Mean inverse distances in the exact ground state of masses 3/2, 1 and ∞ and charges −3/2, −1 and 20

In the 3D continuum (ħ = 1), three particles with masses 3/2, 1 and ∞ and charges −3/2, −1 and 20 have
H = p₁²/3 + p₂²/2 + 3/(2r₁₂) − 30/r₁₃ − 20/r₂₃.
E is the bottom of the spectrum, with particle 3 fixed. Bound ⟨1/r₁₂⟩ and ⟨1/r₂₃⟩ in the ground state.

Final and intermediate bounds are rounded outwards (lower ones down, upper ones up), with their coefficients rounded in the safe direction and ⟨r₁₂⟩ up. Percentages come from the printed numbers.

1. A trial state. Any state's mean energy bounds E from above. Put r₁₂ = x + y, r₁₃ = x + z, r₂₃ = y + z, with volume r₁₂r₁₃r₂₃ dx dy dz. For the weight exp(−αx − βy − γz), let Π = αβγ. In units of 1/Π³, the overlap (the integral of 1) is 2(α + β + γ)(αβ + αγ + βγ) − 4Π, and the integral of 1/r₁₂ is 2α²β² + (α + β + γ)Π. By parts, ψ = e^(−F) has ⟨p²⟩ = ⟨∇²F⟩/2. Take ψ = exp(−7r₁₃/2 − 3r₂₃/2).
ψ² has (α, β, γ) = (7, 3, 10), Π = 210 and overlap 2·20·121 − 4·210 = 4000. 1/r₁₂ gives 2·21² + 4200 = 5082, 1/r₁₃ gives 2·70² + 4200 = 14000 and 1/r₂₃ gives 2·30² + 4200 = 6000.
Then p₁² gives (7/2)·14000 = 49000 and p₂² gives (3/2)·6000 = 9000. The kinetic energy is (1/3)·49000 + (1/2)·9000 = 62500/3 and the net attraction is −(3/2)·5082 + 30·14000 + 20·6000 = 532377.
Multiplying the exponents by λ gives ⟨H⟩ ≤ 5.20834λ² − 133.094λ. At λ ≈ 12.78, E ≤ −133.094²/(4·5.20834) ≤ −850.27. That's below the threshold −675, so a ground state exists.

2. Bazley's bound. Without 3/(2r₁₂) the ground state is exp(−45r₁₃ − 20r₂₃), at −675 − 200 = −875, and the next level is 150 higher. The bare ground state has ⟨r₁₂⟩ = 3/90 + 3/40 − (3·45² + 7·45·20 + 3·20²)/(2·65³) ≤ 0.08362, so by Cauchy–Schwarz 3/(2r₁₂) is at least (3/2)/0.08362 times its projector. That lifts this one state and leaves the next level where it is.
E ≥ −875 + min((3/2)/0.08362, 150) ≥ −857.07.

3. Varying the repulsion. The ground state is a trial state for H + s/r₁₂, so a lower bound L on that gives s⟨1/r₁₂⟩ ≥ L + 850.27.
s = −1.5: L = −875, so ⟨1/r₁₂⟩ ≤ 16.5.
s = −0.75: L = −875 + min((3/4)/0.08362, 150) ≥ −866.04, so ⟨1/r₁₂⟩ ≤ 21.1.
s = 5.3: L = −875 + min(6.8/0.08362, 150) ≥ −793.68, so ⟨1/r₁₂⟩ ≥ 10.6.
s = 10.5: L = −875 + min(12/0.08362, 150) ≥ −731.50, so ⟨1/r₁₂⟩ ≥ 11.3.
s = 16.5: L = −875 + min(18/0.08362, 150) = −725, so ⟨1/r₁₂⟩ ≥ 7.59.

4. Varying particle 2's attraction. The same works for H + s/r₂₃. For 1s exponents a and b, ⟨r₁₂⟩ = 3/(2a) + 3/(2b) − (3a² + 7ab + 3b²)/(2(a + b)³).
s = −7: the exponent becomes 27 and ⟨r₁₂⟩ ≤ 0.06643; L = −675 − 27²/2 + min((3/2)/0.06643, 273.375) ≥ −1016.92, so ⟨1/r₂₃⟩ ≤ 23.9.
s = −4: the exponent becomes 24 and ⟨r₁₂⟩ ≤ 0.07246; L = −675 − 24²/2 + min((3/2)/0.07246, 216) ≥ −942.30, so ⟨1/r₂₃⟩ ≤ 23.1.
s = 4: the exponent becomes 16 and ⟨r₁₂⟩ ≤ 0.1010; L = −675 − 16²/2 + min((3/2)/0.1010, 96) ≥ −788.15, so ⟨1/r₂₃⟩ ≥ 15.5.
s = 7: the exponent becomes 13 and ⟨r₁₂⟩ ≤ 0.1214; L = −675 − 13²/2 + min((3/2)/0.1214, 63.375) ≥ −747.15, so ⟨1/r₂₃⟩ ≥ 14.7.

5. The virial theorem. The kinetic energy is T = −E ≥ 850.27, and dilating the bare bound −875 limits the attraction to 2√(875T). The repulsion is the attraction less 2T, and that limit falls for T > 875/4, so ⟨1/r₁₂⟩ ≤ 2(√(875·850.27) − 850.27)/(3/2) ≤ 16.4.

Result: 11.3 ≤ ⟨1/r₁₂⟩ ≤ 16.4 and 15.5 ≤ ⟨1/r₂₃⟩ ≤ 23.1. The trial state has 16.2 and 19.2, and the widths are 31.5% and 39.6% of those, against 0.80% for the energy. A large basis gives 16.0 and 19.0 (uncertified).

Second case. Three particles with masses 3/2, 1 and ∞ and charges −2, −1 and 20 have
H = p₁²/3 + p₂²/2 + 2/r₁₂ − 40/r₁₃ − 20/r₂₃.

1. A trial state. Take ψ = exp(−5r₁₃ − 3r₂₃/2).
ψ² has (α, β, γ) = (10, 3, 13), Π = 390 and overlap 2·26·199 − 4·390 = 8788. 1/r₁₂ gives 2·30² + 10140 = 11940, 1/r₁₃ gives 2·130² + 10140 = 43940 and 1/r₂₃ gives 2·39² + 10140 = 13182.
Then p₁² gives 5·43940 = 219700 and p₂² gives (3/2)·13182 = 19773. The kinetic energy is (1/3)·219700 + (1/2)·19773 = 498719/6 and the net attraction is −2·11940 + 40·43940 + 20·13182 = 1997360.
Multiplying the exponents by λ gives ⟨H⟩ ≤ 9.458334λ² − 227.2826λ. At λ ≈ 12.01, E ≤ −227.2826²/(4·9.458334) ≤ −1365.39. That's below the threshold −1200, so a ground state exists.

2. Bazley's bound. Without 2/r₁₂ the ground state is exp(−60r₁₃ − 20r₂₃), at −1200 − 200 = −1400, and the next level is 150 higher. The bare ground state has ⟨r₁₂⟩ = 3/120 + 3/40 − (3·60² + 7·60·20 + 3·20²)/(2·80³) = 41/512, so by Cauchy–Schwarz 2/r₁₂ is at least 2/(41/512) times its projector.
E ≥ −1400 + min(2/(41/512), 150) = −56376/41 ≥ −1375.03.

3. Varying the repulsion. The ground state is a trial state for H + s/r₁₂, so a lower bound L on that gives s⟨1/r₁₂⟩ ≥ L + 1365.39.
s = −2: L = −1400, so ⟨1/r₁₂⟩ ≤ 17.4.
s = −1: L = −1400 + min(1/0.08008, 150) ≥ −1387.52, so ⟨1/r₁₂⟩ ≤ 22.2.
s = 5: L = −1400 + min(7/0.08008, 150) ≥ −1312.59, so ⟨1/r₁₂⟩ ≥ 10.5.
s = 10: L = −1400 + min(12/0.08008, 150) ≥ −1250.15, so ⟨1/r₁₂⟩ ≥ 11.5.
s = 16: L = −1400 + min(18/0.08008, 150) = −1250, so ⟨1/r₁₂⟩ ≥ 7.21.

4. Varying particle 2's attraction. The same works for H + s/r₂₃.
s = −9: the exponent becomes 29 and ⟨r₁₂⟩ ≤ 0.05864; L = −1200 − 29²/2 + min(2/0.05864, 315.375) ≥ −1586.40, so ⟨1/r₂₃⟩ ≤ 24.6.
s = −4: the exponent becomes 24 and ⟨r₁₂⟩ ≤ 0.06843; L = −1200 − 24²/2 + min(2/0.06843, 216) ≥ −1458.78, so ⟨1/r₂₃⟩ ≤ 23.4.
s = 4: the exponent becomes 16 and ⟨r₁₂⟩ ≤ 0.09792; L = −1200 − 16²/2 + min(2/0.09792, 96) ≥ −1307.58, so ⟨1/r₂₃⟩ ≥ 14.4.
s = 9: the exponent becomes 11 and ⟨r₁₂⟩ ≤ 0.1394; L = −1200 − 11²/2 + min(2/0.1394, 45.375) ≥ −1246.16, so ⟨1/r₂₃⟩ ≥ 13.2.

5. The virial theorem. The kinetic energy is T = −E ≥ 1365.39, and dilating the bare bound −1400 limits the attraction to 2√(1400T). The repulsion is the attraction less 2T, and that limit falls for T > 350, so ⟨1/r₁₂⟩ ≤ 2(√(1400·1365.39) − 1365.39)/2 ≤ 17.2.

Result: 11.5 ≤ ⟨1/r₁₂⟩ ≤ 17.2 and 14.4 ≤ ⟨1/r₂₃⟩ ≤ 23.4. The trial state has 16.3 and 18.0, and the widths are 35.0% and 50.0% of those, against 0.71% for the energy. A large basis gives 16.6 and 18.5 (uncertified).